Which operators carry a lower bound: one C–C σ bond and one C–O π bond of pyruvic acid

Pyruvic acid (C₃H₄O₃, SMILES CC(=O)C(=O)O, with its heavy atoms numbered from the left). Bond lengths in Å: C2–C4 1.54; C4–O5 1.20. We keep 4 electrons in 6 localized RHF/6-31G orbitals, and freeze the other 42. Filled in the mean field: 1 = σ(C2–C4), 2 = π(C4–O5). Empty: 3 = π*(C4–O5), 4 = σ*(C2–C4), 5 = outer p(O5), 6 = outer sp(C4). Outer orbitals lie beyond the valence shells.

Let a_p and b_p remove an up and a down electron from orbital p, and E_pq = a_p†a_q + b_p†b_q. Then H = Σ h_pq E_pq + ½ Σ (pq|rs) (E_pq E_rs − δ_qr E_ps) is defined by these rounded integrals, with h_pq = h_qp and (pq|rs) = (qp|rs) = (rs|pq). Any others are set to zero. That can drop small repulsion integrals. With that and the rounding, this H is only a model of the active space. Energies are in millihartree.
h11 = −2256, h22 = −1853, h33 = −1528, h44 = −1250, h55 = −404, h66 = −569, h12 = −4, h13 = −2, h14 = 143, h15 = 3, h16 = 130, h23 = −68, h24 = −1, h25 = 190, h26 = −21, h34 = −3, h35 = 31, h36 = −29, h45 = −5, h46 = −61, h56 = 35
(11|11) = 707, (11|22) = 350, (11|33) = 446, (11|44) = 636, (11|55) = 288, (11|66) = 451, (22|22) = 594, (22|33) = 508, (22|44) = 348, (22|55) = 539, (22|66) = 347, (33|33) = 548, (33|44) = 435, (33|55) = 437, (33|66) = 395, (44|44) = 623, (44|55) = 290, (44|66) = 421, (55|55) = 536, (55|66) = 302, (66|66) = 404
(12|12) = 12, (13|13) = 32, (14|14) = 154, (16|16) = 43, (23|23) = 148, (24|24) = 8, (25|25) = 98, (26|26) = 12, (34|34) = 25, (35|35) = 70, (36|36) = 17, (46|46) = 43, (56|56) = 9
(11|14) = −13, (11|16) = −89, (11|23) = 94, (11|25) = −40, (11|26) = 8, (11|35) = −36, (11|36) = 15, (11|46) = 53, (22|14) = −70, (22|16) = −19, (22|23) = −101, (22|25) = −114, (22|35) = 85, (22|36) = 15, (22|46) = 24, (33|14) = −104, (33|16) = −43, (33|23) = 20, (33|25) = −97, (33|26) = 9, (33|35) = 18, (33|36) = 22, (33|46) = 53, (44|14) = 6, (44|16) = −89, (44|23) = 81, (44|25) = −44, (44|26) = 9, (44|35) = −30, (44|36) = 17, (44|46) = 42, (55|14) = −48, (55|16) = −9, (55|23) = −125, (55|25) = −97, (55|35) = 91, (55|36) = 10, (55|46) = 12, (66|12) = −8, (66|13) = −12, (66|14) = −52, (66|16) = −27, (66|23) = 55, (66|24) = 6, (66|25) = −26, (66|34) = 10, (66|35) = −13, (66|46) = 39, (66|56) = −8
(12|13) = 19, (12|24) = −9, (12|34) = −16, (13|15) = −8, (13|24) = −14, (13|34) = −27, (13|45) = 8, (13|56) = 8, (14|16) = 22, (14|23) = −33, (14|25) = 18, (14|35) = 15, (14|36) = −11, (14|46) = −67, (15|34) = 7, (16|23) = −19, (16|25) = 11, (16|35) = 12, (16|36) = −9, (16|46) = −26, (23|25) = 53, (23|35) = −85, (23|36) = 6, (23|46) = 27, (23|56) = −9, (24|34) = 13, (25|35) = −60, (25|36) = −7, (25|46) = −8, (26|36) = 12, (34|45) = −7, (34|56) = −7, (35|46) = −16, (36|46) = 8

E₀ is the lowest energy of this finite-basis H for 4 electrons with total spin 0. ⟨H⟩ is linear in the moments γ_pq = ⟨E_pq⟩ and Γ(pq|rs) = ⟨E_pq E_rs⟩ − δ_qr γ_ps, the spin-free one- and two-electron reduced density matrices (RDMs). As H is real, we can take the state to be real, with γ_pq = γ_qp and Γ(pq|rs) = Γ(rs|pq) = Γ(qp|sr). Minimizing ⟨H⟩ over all values of the moments that meet a chosen set of necessary conditions is a semidefinite program, and gives a lower bound (the variational 2-RDM method, or bootstrap).

Our operators are the excitations E_pq, the triplet excitations M_pq = √6 b_p†a_q, the singlet pairs S_pq = b_q a_p + b_p a_q, the triplet pairs T_pq = √6 a_q a_p, the hole pairs S† and T†, and c_p = √2 a_p and c†. The square roots only clear fractions. Averaging a state over all directions of its spin leaves γ and Γ unchanged, so we always do so, for trial states too. Then γ and Γ determine the averages of our operators' products. Normal ordering gives
⟨E_pq†E_rs⟩ = δ_pr γ_qs + Γ(qp|rs)
⟨M_pq†M_rs⟩ = 3δ_pr γ_qs − Γ(qp|rs) − 2Γ(qs|rp)
⟨S_pq†S_rs⟩ = Γ(pr|qs) + Γ(ps|qr)
⟨T_pq†T_rs⟩ = Γ(pr|qs) − Γ(ps|qr)
For holes, add 2δ_pq w_rs + 2δ_rs w_pq − δ_ps w_rq − δ_rq w_ps to each Γ(pq|rs), where w = δ − γ.

The N-representability conditions that we impose are:
- Sum rules, two for the number of electrons and one for the total spin: R = Σ γ_pp − 4, R_pq = Σ_r Γ(pq|rr) − 3γ_pq and V_pq = Σ_r Γ(pr|rq) are zero.
- Box bounds: 0 ≤ γ_pp ≤ 2, 0 ≤ Γ(pp|qq) ≤ 4, and any other γ is within ±1 and Γ within ±2.
- ⟨A†A⟩ ≥ 0 for each single operator A above.
- The square O†O has ⟨O†O⟩ ≥ 0 for every real combination O of the operators in a chosen basis, so that their moment matrix ⟨A†B⟩ is positive semidefinite. It has a block for each type of operator, and the constant 1 counts as type E. Complete blocks give the P (S, T), Q (S†, T†) and G (E, M) conditions.

This H is small enough to diagonalize, so we do that first. To make a trial state, we take the main kets of the exact lowest state, and optimize and round their amplitudes. This trial state, which we don't normalize, gives an upper bound. In its kets, pq creates the singlet pair a_p†b_q† + a_q†b_p†, and pp creates a_p†b_p†.
ψ = 500|11 22⟩ − 79|11 33⟩ − 39|22 44⟩ − 15|11 35⟩ − 15|11 55⟩ + 14|11 23⟩ − 9|22 33⟩ − 8|12 34⟩ + 7|33 44⟩ − 6|22 66⟩ − 5|11 25⟩ − 4|14 25⟩ + 4|16 23⟩ − 4|22 46⟩ + 3|14 23⟩ + 2|11 26⟩ − 2|11 66⟩ − 2|14 33⟩ − 2|16 22⟩ − 2|16 25⟩ + 2|22 35⟩ − |16 33⟩ − |23 44⟩ + |35 44⟩
Its energy is U ≈ −5587.325, and its correlation energy, counted from its first ket, is 46. The orbitals hold 1.98, 1.94, 0.05, 0.01, 0.00 and 0.00 electrons, each rounded separately. By the gap we mean U minus the lower bound, and by a gain or loss a rise or fall of the lower bound. We also use E₀ to judge our progress and decide when to stop.

We start with all 157 operators in the basis. The bound is then −5588.949, and the gap is 1.624. Adding the T1 and T2 conditions as well, ⟨O†O + OO†⟩ ≥ 0 for every cubic O, would leave 0.218. The question is which of our operators the bound needs, if we let the gap grow to a limit of about 6.1. Choices are made before rounding, and ties or very near ties are broken arbitrarily. Gains, losses and computed bounds follow from the rounded gaps, so a very small gain or loss shows as zero. Moments, matrix entries, weights and other diagnostics are each rounded from unrounded values, so they can disagree in the last digits, or show as zero when small. Numbers are computed in floating point unless they are called proved. Proved bounds are rounded outwards, and the windows between them come from the printed numbers, as do percentages. By the minimizer we mean the optimal moments, taken near their analytic centre if they aren't unique.

Leaving aside the smallest blocks:
block | operators | gap without it | gap with no other block
E | 37 | 23.57 | 46.1
M | 36 | 4.17 | 65.0
S | 21 | 5.26 | 3254
S† | 21 | 2.599 | 4170
T | 15 | 2.053 | 12376
T† | 15 | 1.624 | 12480

The dual solution is a certificate: it writes ⟨H⟩ as the bound plus nonnegative terms, such as weighted squares. A term's slack is its value in ψ, so the slacks add up to the gap and show where the bound, or ψ, falls short. In a tight certificate, an operator's square can therefore have a large weight only if the operator nearly annihilates ψ. A certificate's split into squares isn't unique, so squares that we quote in different places can come from different splits.

These are some of the certificate's main squares:
weight | operator | slack
292 | E16 + 0.91 E14 − 0.25 E46 − 0.18 + … | 0.09
185 | M25 + 0.47 M23 + 0.19 M14 + 0.16 M22 + … | 0.09
110 | E22 + 0.95 E35 + 0.91 E55 − 1.26 + … | 0.24
109 | S11† + 0.1 S22† + 0.08 S44† + 0.06 S23† + … | 0.06
104 | M14 − 0.61 M16 − 0.29 M23 − 0.25 M46 + … | 0.08
Since E16 takes an electron from the nearly empty outer sp(C4), it nearly annihilates ψ, and its square averages to only 0.0011 there.
Since M25 takes an electron from the nearly empty outer p(O5), it nearly annihilates ψ, and its square averages to only 0.010 there.
To see why S11† and S44† go together, note that S11†|22 44⟩ = S44†|11 22⟩. These kets have amplitudes −39 and 500 in ψ, so they cancel in S11† + 0.078 S44†. Its square averages to 0.0025 in ψ, against 0.027 for S11† alone.

Losses from leaving out sum rules instead: the R_pp → 0.000; the other R_pq → 0.000; the spin rules → 0.068; all but R → 0.168.

We first remove the whole of blocks T†, c and c†, which leaves a gap of 1.624. We then try removing each operator in turn, and drop E56, E66, M12, M13, M15, M21, M24, M26, M34, M36, M42, M45, M51, M54, M56, M63, M66, S45, S12†, S13†, S14†, S15†, S16†, S24†, S26†, S34†, S36†, S45†, S56†, T34 and T46, which add little. That leaves a gap of 1.653. From here we remove one operator at a time. Removing an operator is like adding an infinite ε to its diagonal entry in the moment matrix. As ε grows, the bound falls at the rate Z, the operator's diagonal entry in the certificate's Gram matrix. But Z shrinks as other operators take over, at first over the range r = −Z/(dZ/dε). So Zr is a rough guide to the loss. It is usually too low, and far too low if the others can't take over fully. One extra solve gives Z and r for every operator, from the interior-point solver's Hessian on the central path at a barrier weight of gap/200. The first time, we try every removal by solving again. After that we try the four with the least Zr, five at random, and those that lost least when last tried. We take the one that loses least, and the tables show it with a random sample of the others that we tried.

Next we remove these, with the gap after each: S25† → 1.656; S35† → 1.658; S55† → 1.659; M43 → 1.663; S24 → 1.670; M31 → 1.678; T35 → 1.690; M65 → 1.701; T56 → 1.711; T15 → 1.723; T26 → 1.728; T13 → 1.737; T24 → 1.750.

With 86 operators left, the gap is 1.750. We try 9 removals, and show 8.
operator | Z | r | Zr | loss
1 | 246 | 0.00011 | 0.027 | 0.037
E51 | 0.010 | 1.4 | 0.014 | 0.018
M61 | 0.0081 | 1.8 | 0.015 | 0.018
M64 | 1.1 | 0.016 | 0.018 | 0.024
S25 | 199 | 0.00082 | 0.16 | 0.161
S23† | 1.8 | 0.0093 | 0.017 | 0.093
T16 | 74 | 0.00094 | 0.070 | 0.162
T36 | 23 | 0.0011 | 0.025 | 0.034
We remove M61, which moves an electron from σ(C2–C4) to outer sp(C4) and flips its spin.

Next we remove these, with the gap after each: T45 → 1.784; E51 → 1.804; T36 → 1.824; M11 → 1.851.

With 81 operators left, the gap is 1.851. We try 11 removals, and show 8.
operator | Z | r | Zr | loss
E24 | 20 | 0.0043 | 0.086 | 0.219
M33 | 70 | 0.0081 | 0.57 | 0.817
M35 | 21 | 0.0013 | 0.027 | 0.013
M53 | 1.4 | 0.022 | 0.031 | 0.024
M62 | 0.0050 | 5.6 | 0.028 | 0.032
M64 | 0.79 | 0.024 | 0.019 | 0.025
S12 | 0.10 | 0.67 | 0.067 | 0.114
S23† | 1.9 | 0.0092 | 0.017 | 0.082
We remove M35, which moves an electron from outer p(O5) to π*(C4–O5) and flips its spin. That makes the constant matter more: its loss rises from 0.047 to 0.089.
The new minimizer has Γ(33|33) = 0.0517 (0.0492 in ψ) and Γ(35|35) = 0.0099 (0.0091 in ψ; coefficient 70 in ⟨H⟩, counting every term with this moment). For A = M35, B = M55, C = M33 and D = M53,
⟨A†A⟩ = 3γ55 − 2Γ(33|55) − Γ(35|53) = 0.00689
⟨A†B⟩ = −3Γ(35|55) = −0.00539, ⟨B†B⟩ = 3γ55 − 3Γ(55|55) = 0.0064
⟨A†C⟩ = 3γ35 − 3Γ(33|35) = 0.00203, ⟨B†C⟩ = −Γ(33|55) − 2Γ(35|53) = −0.00512, ⟨C†C⟩ = 3γ33 − 3Γ(33|33) = 0.0121
⟨A†D⟩ = −3Γ(35|35) = −0.02969, ⟨B†D⟩ = 3γ35 − 3Γ(35|55) = 0.0236, ⟨C†D⟩ = −3Γ(33|35) = −0.0269, ⟨D†D⟩ = 3γ33 − 2Γ(33|55) − Γ(35|53) = 0.1615
So O = A + 0.5B + 0.4C + 0.19D has ⟨O†O⟩ = −0.00044, against 0.00071 in ψ.

Next we remove M64, which leaves a gap of 1.890.

With 79 operators left, the gap is 1.890. We try 8 removals, and show 6.
operator | Z | r | Zr | loss
E24 | 20 | 0.0044 | 0.088 | 0.227
E62 | 0.023 | 1.2 | 0.028 | 0.027
M53 | 0.56 | 0.040 | 0.022 | 0.026
M62 | 0.0047 | 5.3 | 0.025 | 0.027
S13 | 2.0 | 0.031 | 0.062 | 0.085
S23† | 1.8 | 0.0092 | 0.017 | 0.092
We remove M53, which moves an electron from π*(C4–O5) to outer p(O5) and flips its spin.

With 78 operators left, the gap is 1.916. We try 10 removals, and show 5.
operator | Z | r | Zr | loss
E36 | 50 | 0.0012 | 0.060 | 0.957
E65 | 13 | 0.0021 | 0.027 | 28.1
M44 | 26 | 0.0032 | 0.083 | 0.196
M62 | 0.0047 | 5.3 | 0.025 | 0.025
S23† | 1.8 | 0.0091 | 0.016 | 0.082
We remove M62, which moves an electron from π(C4–O5) to outer sp(C4) and flips its spin.

With 77 operators left, the gap is 1.941. We try 13 removals, and show 9.
operator | Z | r | Zr | loss
1 | 316 | 0.00014 | 0.044 | 0.114
E54 | 2.2 | 0.013 | 0.029 | 0.039
E61 | 0.30 | 1.5 | 0.45 | 0.782
E62 | 0.033 | 1.3 | 0.043 | 0.045
E65 | 13 | 0.0020 | 0.026 | 28.1
S13 | 1.7 | 0.031 | 0.053 | 0.080
S15 | 15 | 0.0030 | 0.045 | 0.078
S66 | 188 | 0.0062 | 1.2 | 19.18
S66† | 0.038 | 2.4 | 0.091 | 0.133
We remove E54, which moves an electron from σ*(C2–C4) to outer p(O5).
The new minimizer has Γ(26|45) = −0.008 (0.000 in ψ; coefficient 0 in ⟨H⟩). For A = E26 and B = E54,
⟨A†A⟩ = γ66 + Γ(26|62) = 0.0007
⟨A†B⟩ = Γ(26|45) = −0.0083, ⟨B†B⟩ = γ44 + Γ(45|54) = 0.015
So O = A + 0.5B has ⟨O†O⟩ = −0.0039, against 0.0037 in ψ.

Next we remove M46, which leaves a gap of 2.010.

With 75 operators left, the gap is 2.010. We try 13 removals, and show 7.
operator | Z | r | Zr | loss
E12 | 47 | 0.013 | 0.61 | 0.792
E14 | 295 | 0.0058 | 1.7 | 9.77
E62 | 0.036 | 1.2 | 0.043 | 0.054
M32 | 2.5 | 0.56 | 1.4 | 2.46
S22† | 2.2 | 0.016 | 0.035 | 0.487
S23† | 1.8 | 0.010 | 0.018 | 0.079
S46† | 0.027 | 1.4 | 0.038 | 0.049
We remove S46†, which puts a singlet pair into σ*(C2–C4) and outer sp(C4).

Next we remove these, with the gap after each: E62 → 2.112; S15 → 2.181.

With 72 operators left, the gap is 2.181. We try 10 removals, and show 7.
operator | Z | r | Zr | loss
E53 | 2.3 | 0.024 | 0.055 | 1.00
E64 | 9.0 | 0.013 | 0.12 | 1.04
M32 | 2.6 | 0.57 | 1.5 | 2.47
S13 | 0.80 | 0.033 | 0.026 | 0.033
S26 | 94 | 0.0013 | 0.12 | 0.426
S22† | 2.4 | 0.015 | 0.036 | 0.502
S23† | 2.1 | 0.010 | 0.021 | 0.083
We remove S13, which takes a singlet pair from σ(C2–C4) and π*(C4–O5).
The new minimizer has Γ(22|66) = 0.0006 (0.0012 in ψ). For A = S26, B = S35 and C = S13,
⟨A†A⟩ = Γ(22|66) + Γ(26|62) = 0.00019
⟨A†B⟩ = Γ(23|65) + Γ(25|63) = −0.00059, ⟨B†B⟩ = Γ(33|55) + Γ(35|53) = 0.0035
⟨A†C⟩ = Γ(12|36) + Γ(16|32) = −0.0029, ⟨B†C⟩ = Γ(13|35) + Γ(15|33) = −0.0040, ⟨C†C⟩ = Γ(11|33) + Γ(13|31) = 0.050
So O = A + 0.2B + 0.08C has ⟨O†O⟩ = −0.00018, against 0.00054 in ψ.

Next we remove these, with the gap after each: S23† → 2.309; S12 → 2.393; the constant → 2.481.

With 68 operators left, the gap is 2.481. We try 15 removals, and show 7.
operator | Z | r | Zr | loss
M33 | 52 | 0.017 | 0.88 | 0.77
M44 | 6.7 | 0.0063 | 0.042 | 0.098
S16 | 144 | 0.0018 | 0.26 | 4.18
S25 | 259 | 0.0019 | 0.49 | 0.61
S22† | 3.1 | 0.0085 | 0.026 | 0.477
T16 | 98 | 0.0016 | 0.16 | 0.311
T23 | 16 | 0.0076 | 0.12 | 0.370
We remove M44, which flips the spin in σ*(C2–C4). That makes E22 matter more: its loss rises from 6.40 to 9.13.
The new minimizer has Γ(33|44) = 0.018 (0.002 in ψ) and Γ(33|33) = 0.053 (0.049 in ψ). For A = M44, B = M33 and C = M32,
⟨A†A⟩ = 3γ44 − 3Γ(44|44) = 0.004
⟨A†B⟩ = −Γ(33|44) − 2Γ(34|43) = −0.0110, ⟨B†B⟩ = 3γ33 − 3Γ(33|33) = 0.011
⟨A†C⟩ = −Γ(23|44) − 2Γ(24|43) = 0.00, ⟨B†C⟩ = 3γ23 − 3Γ(23|33) = 0.17, ⟨C†C⟩ = 3γ22 − 2Γ(22|33) − Γ(23|32) = 5.81
So O = A + 0.9B − 0.03C has ⟨O†O⟩ = −0.011, against 0.0070 in ψ.

Next we remove S66†, which leaves a gap of 2.693.

With 66 operators left, the gap is 2.693. We try 9 removals, and show 7.
operator | Z | r | Zr | loss
E53 | 2.6 | 0.022 | 0.057 | 1.43
E65 | 18 | 0.0038 | 0.068 | 60.1
S34 | 3.5 | 0.019 | 0.067 | 0.143
S22† | 3.3 | 0.0086 | 0.028 | 0.48
T12 | 0.010 | 6.9 | 0.069 | 0.139
T16 | 99 | 0.0017 | 0.17 | 0.33
T25 | 157 | 0.00046 | 0.072 | 0.167
We remove T12, which takes a triplet pair from σ(C2–C4) and π(C4–O5).
The new minimizer has Γ(11|24) = 0.04 (0.00 in ψ; coefficient 0 in ⟨H⟩) and Γ(11|26) = 0.041 (0.015 in ψ; coefficient 16 in ⟨H⟩). For A = T16, B = T14 and C = T12,
⟨A†A⟩ = Γ(11|66) − Γ(16|61) = 0.0000
⟨A†B⟩ = Γ(11|46) − Γ(14|61) = −0.0001, ⟨B†B⟩ = Γ(11|44) − Γ(14|41) = 0.0004
⟨A†C⟩ = Γ(11|26) − Γ(12|61) = 0.061, ⟨B†C⟩ = Γ(11|24) − Γ(12|41) = 0.064, ⟨C†C⟩ = Γ(11|22) − Γ(12|21) = 5.79
So O = A + 0.8B − 0.02C has ⟨O†O⟩ = −0.0021, against 0.0025 in ψ.

With 65 operators left, the gap is 2.832. We try 13 removals, and show 7.
operator | Z | r | Zr | loss
E21 | 10 | 0.043 | 0.43 | 1.85
E24 | 17 | 0.0077 | 0.13 | 0.52
E53 | 2.8 | 0.023 | 0.064 | 1.39
M16 | 22 | 0.0049 | 0.11 | 0.20
S11 | 0.74 | 1.3 | 1.0 | 2.25
S26 | 89 | 0.0024 | 0.21 | 1.96
T25 | 128 | 0.00032 | 0.041 | 0.092
We remove T25, which takes a triplet pair from π(C4–O5) and outer p(O5).
The new minimizer has Γ(12|45) = −0.0024 (−0.0003 in ψ; coefficient 0 in ⟨H⟩) and Γ(15|42) = 0.0014 (0.0001 in ψ; coefficient 0 in ⟨H⟩). For A = T14 and B = T25,
⟨A†A⟩ = Γ(11|44) − Γ(14|41) = 0.000
⟨A†B⟩ = Γ(12|45) − Γ(15|42) = −0.0038, ⟨B†B⟩ = Γ(22|55) − Γ(25|52) = 0
So O = A + B has ⟨O†O⟩ = −0.0076, against 0.00083 in ψ.

With 64 operators left, the gap is 2.924. We try 15 removals, and show 5.
operator | Z | r | Zr | loss
E13 | 81 | 0.023 | 1.9 | 66.9
E33 | 29 | 0.031 | 0.90 | 1.98
S34 | 3.3 | 0.017 | 0.056 | 0.12
S56 | 133 | 0.00073 | 0.10 | 0.29
S22† | 3.4 | 0.0075 | 0.026 | 0.36
We remove S34, which takes a singlet pair from π*(C4–O5) and σ*(C2–C4).
The new minimizer has Γ(33|46) = −0.007 (0.000 in ψ; coefficient 106 in ⟨H⟩) and Γ(34|43) = −0.004 (0.001 in ψ; coefficient 25 in ⟨H⟩). For A = S34 and B = S36,
⟨A†A⟩ = Γ(33|44) + Γ(34|43) = 0
⟨A†B⟩ = Γ(33|46) + Γ(34|63) = −0.008, ⟨B†B⟩ = Γ(33|66) + Γ(36|63) = 0.000
So O = A + B has ⟨O†O⟩ = −0.016, against 0.0045 in ψ.

Next we remove these, with the gap after each: E42 → 3.24; S56 → 3.44; T16 → 3.62.

With 60 operators left, the gap is 3.62. We try 11 removals, and show 9.
operator | Z | r | Zr | loss
E23 | 120 | 0.015 | 1.8 | 23.67
E24 | 30 | 0.015 | 0.45 | 1.07
E53 | 3.1 | 0.027 | 0.084 | 1.84
M16 | 9.1 | 0.0040 | 0.036 | 0.12
M23 | 88 | 0.037 | 3.3 | 1.78
S16 | 79 | 0.0016 | 0.13 | 4.50
S35 | 88 | 0.0049 | 0.43 | 4.67
S33† | 0.30 | 0.56 | 0.17 | 0.78
T23 | 16 | 0.010 | 0.16 | 0.37
We remove M16, which moves an electron from outer sp(C4) to σ(C2–C4) and flips its spin.
The new minimizer has Γ(12|36) = 0.0001 (0.0032 in ψ; coefficient 0 in ⟨H⟩) and Γ(12|56) = 0.0025 (−0.0001 in ψ; coefficient 0 in ⟨H⟩). For A = M16, B = M23, C = M25 and D = M32,
⟨A†A⟩ = 3γ66 − 2Γ(11|66) − Γ(16|61) = 0.002
⟨A†B⟩ = −2Γ(12|36) − Γ(16|32) = 0.0081, ⟨B†B⟩ = 3γ33 − 2Γ(22|33) − Γ(23|32) = 0.165
⟨A†C⟩ = −2Γ(12|56) − Γ(16|52) = −0.005, ⟨B†C⟩ = 3γ35 − 2Γ(22|35) − Γ(23|52) = 0.034, ⟨C†C⟩ = 3γ55 − 2Γ(22|55) − Γ(25|52) = 0.011
⟨A†D⟩ = −2Γ(13|26) − Γ(16|23) = −0.021, ⟨B†D⟩ = −3Γ(23|23) = 0.953, ⟨C†D⟩ = −3Γ(23|25) = 0.17, ⟨D†D⟩ = 3γ22 − 2Γ(22|33) − Γ(23|32) = 5.80
So O = A − 0.8B + 0.6C + 0.1D has ⟨O†O⟩ = −0.018, against 0.0042 in ψ.

With 59 operators left, the gap is 3.74. We try 12 removals, and show 8.
operator | Z | r | Zr | loss
E31 | 0.27 | 1.2 | 0.32 | 0.55
E33 | 33 | 0.042 | 1.4 | 2.77
E35 | 63 | 0.0035 | 0.22 | 11.08
E45 | 48 | 0.010 | 0.48 | 35.4
M55 | 30 | 0.0054 | 0.16 | 0.33
S66 | 174 | 0.012 | 2.1 | 46.4
S22† | 4.2 | 0.0078 | 0.033 | 0.45
T23 | 17 | 0.010 | 0.17 | 0.39
We remove M55, which flips the spin in outer p(O5). That makes M23 matter more: its loss rises from 1.71 to 2.32.
The new minimizer has Γ(33|33) = 0.056 (0.049 in ψ). For A = M33, B = M55 and C = M32,
⟨A†A⟩ = 3γ33 − 3Γ(33|33) = 0.006
⟨A†B⟩ = −Γ(33|55) − 2Γ(35|53) = −0.0098, ⟨B†B⟩ = 3γ55 − 3Γ(55|55) = 0.007
⟨A†C⟩ = 3γ23 − 3Γ(23|33) = 0.18, ⟨B†C⟩ = −Γ(23|55) − 2Γ(25|53) = 0.00, ⟨C†C⟩ = 3γ22 − 2Γ(22|33) − Γ(23|32) = 5.80
So O = A + 0.7B − 0.03C has ⟨O†O⟩ = −0.010, against 0.0065 in ψ.

Next we remove these, with the gap after each: T14 → 4.44; T23 → 4.44.

With 56 operators left, the gap is 4.44. We try 11 removals, and show 6.
operator | Z | r | Zr | loss
E22 | 62 | 0.075 | 4.7 | 37.1
E25 | 221 | 0.0036 | 0.80 | 43.9
E31 | 0.28 | 1.1 | 0.31 | 0.50
E35 | 40 | 0.0053 | 0.21 | 11.73
S22† | 6.2 | 0.0057 | 0.035 | 0.23
S44† | 0.46 | 1.0 | 0.46 | 0.47
We remove S22†, which puts a singlet pair into π(C4–O5).
The new minimizer has Γ(13|13) = −0.08 (−0.03 in ψ; coefficient 32 in ⟨H⟩) and Γ(12|12) = −0.001 (0.005 in ψ; coefficient 12 in ⟨H⟩). For A = S11†, B = S22†, C = S33† and D = S44†,
⟨A†A⟩ = 4 − 4γ11 + 2Γ(11|11) = 0.036
⟨A†B⟩ = 2Γ(12|12) = −0.001, ⟨B†B⟩ = 4 − 4γ22 + 2Γ(22|22) = 0.110
⟨A†C⟩ = 2Γ(13|13) = −0.163, ⟨B†C⟩ = 2Γ(23|23) = −0.64, ⟨C†C⟩ = 4 − 4γ33 + 2Γ(33|33) = 3.88
⟨A†D⟩ = 2Γ(14|14) = −0.34, ⟨B†D⟩ = 2Γ(24|24) = −0.03, ⟨C†D⟩ = 2Γ(34|34) = 0.02, ⟨D†D⟩ = 4 − 4γ44 + 2Γ(44|44) = 3.96
So O = A + 0.9B + 0.2C + 0.1D has ⟨O†O⟩ = −0.050, against 0.017 in ψ.

Next we remove these, with the gap after each: S33† → 5.03; S11† → 5.08; S44† → 5.08; M33 → 5.49.

Every removal that we try now would take the gap past our limit, so we stop. A check of all the removals shows that the cheapest, of E24, would raise it to 6.51. We end with these 51 operators, for which the bound is −5592.82 and the gap is 5.49:
Block E: all but the constant, E42, E51, E54, E56, E62 and E66
Block M: M14, M22, M23, M25, M32, M41, M52
Block S: all but S12, S13, S15, S24, S34, S45 and S56

Losses don't add. Two operators that can stand in for each other lose more together than the sum, and two that need each other lose less. We try a random 40 of the 882 pairs that share an orbital or a block. These are the three that lose most relative to the sum, the two that lose least, and three more at random:
A | B | without A | without B | without both
E12 | M22 | 10.35 | 33.7 | 41.7
E23 | M23 | 84.1 | 2.62 | 165.3
E24 | S23 | 1.02 | 9.49 | 119.0
E31 | S35 | 1.32 | 11.33 | 105.9
E35 | E46 | 12.57 | 9.98 | 93.1
E43 | E61 | 57.3 | 1.72 | 59.1
S16 | S36 | 8.27 | 10.93 | 18.05
S35 | S44 | 11.33 | 16.86 | 28.1

The sum-of-squares certificate for the conditions that we chose, rounded to rational numbers and verified in exact arithmetic, proves E₀ ≥ −5592.82. These are some of its main squares:
weight | operator | slack
405 | E14 + 0.18 E16 − 0.15 E33 − 0.11 E46 + … | 0.3
315 | E25 − 0.21 E23 + 0.19 E35 + 0.08 E22 + … | 0.1
183 | M25 + 0.21 M23 + 0.18 M22 − 0.06 M32 + … | 0.1
126 | M14 − 0.11 M23 − 0.09 M41 − 0.04 M22 + … | 0.1
104 | S55 + 0.21 S35 + 0.16 S33 + 0.07 S22 + … | 0.02
63 | M23 − 0.16 M32 + 0.14 M22 − 0.03 M52 + … | 0.1
Note that M25|11 35⟩ = −M32|11 22⟩. These kets have amplitudes −15 and 500 in ψ, so they cancel in M25 − 0.03 M32. Its square averages to 0.0052 in ψ, against 0.010 for M25 alone.

With the trial state, we have proved −5592.82 ≤ E₀ ≤ −5587.32, a window of 5.50, or 12% of ψ's correlation energy. Our earlier diagonalization gave E₀ ≈ −5587.54, so the lower bound is off by 5.28 and the upper by 0.22.